Seven pairs in 14 evenly spaced levels, with constant pairing

A grain has 14 twofold levels at ε₁, …, ε₁₄ = 0, 1, …, 13. With b_i† creating a pair in level i and n_i = b_i†b_i = 0 or 1, H = Σ 2ε_i n_i − Σ G_ij b_i†b_j, where G_ij = 0.8 for all i and j. Bound the lowest energy E of 14 electrons that are all paired (3,432 states).

Bounds are rounded outwards (lower ones down, upper ones up). Gaps come from the printed numbers.

The best single filling of seven levels gives E ≤ 42 − 5.6 = 36.4. Second-order perturbation theory lowers that by 0.8²/2 + 0.8²/4 + 0.8²/4 + 0.8²/6 + … (49 terms) ≈ 2.951, to 33.449, which the bounds below show to be over E. ⟨H⟩ is linear in the positive matrix P_ij = ⟨b_i†b_j⟩ of trace 7, and a single pair's energies are ≥ −3.44, 0.99, 3.15, 5.24, …, so E ≥ 7·(−3.44) = −24.08. Yang's cap of 7·8/14 = 4 on P's eigenvalues gives E ≥ 4·(−3.44) + 3·0.99 ≥ −10.79.

Projected BCS gives E ≤ 26.731 and diagonalization gives E ≤ 26.647, a gain of 9.753 on the single filling, and gaps are shares of that. Minimizing ⟨H⟩ under more and more conditions that every state obeys (⪰ 0 marks a Gram matrix) gives lower bounds:
(1) P ⪰ 0, ⟨n_i⟩ ≤ 1 and Σ⟨n_i⟩ = 7 (105 moments, 30 ms): E ≥ −15.635, gap 434%. This optimum has |P(1,2)| = 1.00, above √((1 − ⟨n₁⟩)(1 − ⟨n₂⟩)) = √((1 − 1.00)(1 − 1.00)), which (2) forbids.
(2) Holes, ⟨b_i b_j†⟩ ⪰ 0 (105 moments, 40 ms): E ≥ 11.926, gap 151%.
(3) Positive density matrices for all 91 sets of two levels (196 moments, 0.2 s): E ≥ 11.926, no gain to these digits.
(4) ⟨n_i n_j⟩ ⪰ 0 and Σ_j ⟨n_i n_j⟩ = 7⟨n_i⟩ (196 moments, 0.2 s): E ≥ 26.269, gap 3.9%.
(5) The 28 matrices ⟨m b_i†b_j + (1 − m) b_j b_i†⟩ ⪰ 0, with m = n_k or 1 − n_k and i, j ≠ k (196 moments, 0.2 s): E ≥ 26.269, no gain to these digits.
(6) Both halves of (5) separately, with Σ_(k≠i,j) ⟨n_k b_i†b_j⟩ = 6 P_ij for i ≠ j (1,288 moments, 2 s): E ≥ 26.282, gap 3.7%.
At (5), dropping (2) gives 26.174, (3) gives 13.720 and (4) gives 21.262.

Some of the moments at some of these optima (uncertified), beside the trial states':
optimum | (1) | (2) | (4) | projected BCS | diagonalization
⟨n₁⟩ | 1.00 | 0.70 | 0.92 | 0.92 | 0.92
⟨n₄⟩ | 1.00 | 0.50 | 0.83 | 0.83 | 0.83
⟨n₅⟩ | 0.92 | 0.50 | 0.78 | 0.77 | 0.78
⟨n₆⟩ | 0.58 | 0.50 | 0.70 | 0.69 | 0.69
⟨n₇⟩ | 0.39 | 0.50 | 0.58 | 0.57 | 0.57
⟨n₈⟩ | 0.29 | 0.50 | 0.42 | 0.43 | 0.43
⟨n₉⟩ | 0.22 | 0.50 | 0.30 | 0.31 | 0.31
⟨n₁₀⟩ | 0.17 | 0.50 | 0.22 | 0.23 | 0.22
⟨n₁₁⟩ | 0.14 | 0.50 | 0.17 | 0.17 | 0.17
⟨n₁₄⟩ | 0.08 | 0.30 | 0.08 | 0.08 | 0.08
P(7,1) | 0.63 | 0.39 | 0.13 | 0.15 | 0.14
P(7,6) | 0.48 | 0.50 | 0.25 | 0.26 | 0.26
P(7,8) | 0.34 | 0.50 | 0.34 | 0.28 | 0.29
P(7,9) | 0.29 | 0.50 | 0.28 | 0.26 | 0.27
P(7,14) | 0.18 | 0.39 | 0.13 | 0.15 | 0.15
P's top eigenvalue | 7.00 | 6.44 | 2.72 | 2.72 | 2.71

In all, E is 26.282 to 26.647, with the lower bound from step (6), whose own certificate isn't printed. Other sectors are bounded by separate runs of step (6) and of the trial states. A single electron added to level 8 blocks it and brings ε = 7, for an energy of 36.948 to 37.281, while 7 pairs have 26.282 to 26.647 and 8 have 39.690 to 40.043. The first minus the mean of the other two, an odd–even difference, is 3.603 to 4.295, so an unpaired electron in this level costs energy.